Bounds on the addition energy of a 12-site piece of the triangular lattice in the Hubbard model

The sites, with one orbital each, lie on a triangular grid:

       1   2   3   4   5
 6   7       8       9  10
      11  12

The 15 nearest-neighbour bonds are 1–2–3–4–5, 6–7, 9–10, 11–12, 1–7, 2–8, 3–8, 4–9, 5–9, 5–10, 7–11 and 8–12. The Hamiltonian is H = −t Σ hᵢⱼ + U Σ nᵢ↑nᵢ↓, where hᵢⱼ = Σσ (c†ᵢσ cⱼσ + h.c.) hops along a bond. Here t = 1 and U = 3, so energies are in units of t.

E(N) is the lowest energy of this finite lattice model with N electrons and any spin. We bound Δ = E(12) + E(10) − 2E(11).

Bounds are rounded outwards (lower ones down, upper ones up). Differences and percentages come from the printed numbers.

The one-electron levels are −2.7599, −2.3543, −1.6715, −1.0521, −0.3748, 0, 0.6564, 1, 1.1826, 1.3197, 1.9522 and 2.1016, so 11 free electrons leave an open shell, with one in the orbital at 0. Site by site, the frontier orbital is (0.33, 0, 0, 0.33, 0, −0.67, 0, −0.33, 0, −0.33, 0.33, 0) at 0.

energy | N = 10 | N = 11 | N = 12 | second difference
free electrons | −16.4252 | −16.4252 | −16.4252 | 0.0000
least interaction energy | 0 | 0 | 0 | 0
best determinant found (upper bounds) | −10.556 | −9.319 | −7.639 | 0.443
Lanczos vector (upper bounds) | −11.650 | −10.537 | −8.784 | 0.640

The Lanczos vectors have spins 0, 1/2 and 0. To prove Δ > 0, lower bounds on E(10) and E(12) must add up to more than 2×(−10.537) = −21.074. For each N we minimize ⟨H⟩ over moments for which ⟨A†B⟩ is a positive semidefinite matrix and ⟨A†(Σnᵢ − N)⟩ = 0, averaging over the symmetry (5↔9), and verify the dual solution in interval arithmetic. For N = 11 every multiplet has a member with total Sᶻ = ½, so that is fixed too. Rung 0 draws A and B from 1, cᵢσ, nᵢ, nᵢ↑nᵢ↓, cᵢ↑cᵢ↓ and the spins Sᵢ, and each later rung adds a family, all together with adjoints, spin-rotated images and i ↔ j.

rung | added | most moments | seconds | E(10) ≥ | E(11) ≥ | E(12) ≥ | Δ ≥ | Δ ≤
0 | – | 758 | 0.7 | −16.425 | −16.396 | −15.649 | −11.000 | 12.358
1 | nᵢ↓cᵢ↑ on the 12 sites | 1092 | 0.8 | −12.581 | −11.533 | −10.277 | −1.784 | 2.632
2 | Sᶻᵢcⱼ↑ + S⁻ᵢcⱼ↓ on the 15 bonds | 2613 | 8.2 | −12.065 | −10.955 | −9.378 | −0.369 | 1.476

No rung decides the sign of Δ, which the trial states put at 0.640. The last brackets on the three energies are 0.415, 0.418 and 0.594 wide, which makes that on Δ 1.845 wide, or 288% of the trial states' |Δ|.

Rung 2 gives these bounds when it is told less about the sector.

rung 2 with | E(10) ≥ | E(11) ≥ | E(12) ≥ | Δ ≥ | Δ ≤
no condition on Sᶻ | −12.065 | −11.014 | −9.378 | −0.369 | 1.594
only ⟨Σnᵢ⟩ = N | −12.065 | −11.014 | −9.378 | −0.369 | 1.594

These are some of the last rung's uncertified moments, with the symmetry-averaged trial states' in brackets.

moment | N = 10 | N = 11 | N = 12
⟨n₁⟩ | 0.919 (0.948) | 1.001 (0.999) | 1.058 (1.100)
⟨n₂⟩ | 0.843 (0.849) | 0.930 (0.935) | 0.992 (1.006)
⟨n₃⟩ | 0.811 (0.815) | 0.926 (0.935) | 0.999 (1.023)
⟨n₄⟩ | 0.868 (0.859) | 0.971 (0.994) | 1.032 (1.084)
⟨n₅⟩ | 0.652 (0.650) | 0.707 (0.686) | 0.913 (0.778)
⟨n₆⟩ | 0.913 (0.909) | 0.990 (0.996) | 1.033 (1.081)
⟨n₇⟩ | 0.903 (0.926) | 0.980 (0.988) | 1.037 (1.044)
Σ⟨nᵢ↑nᵢ↓⟩ | 0.966 (1.109) | 1.255 (1.430) | 1.570 (1.859)

Around other electron numbers, rung 2 gives:

N | E(N) ≥ | E(N) ≤ | Δ ≥ | trial Δ | Δ ≤
7 | −12.573 | −12.404 | – | – | –
8 | −12.780 | −12.517 | −0.099 | 0.405 | 0.931
9 | −12.560 | −12.225 | −0.395 | 0.283 | 0.953
10 | −12.065 | −11.650 | −0.215 | 0.538 | 1.368
11 | −10.955 | −10.537 | −0.369 | 0.640 | 1.476
12 | −9.378 | −8.784 | −0.699 | 0.253 | 1.441
13 | −7.312 | −6.778 | −0.676 | 0.440 | 1.508
14 | −4.854 | −4.332 | −0.659 | 0.273 | 1.317
15 | −2.011 | −1.613 | – | – | –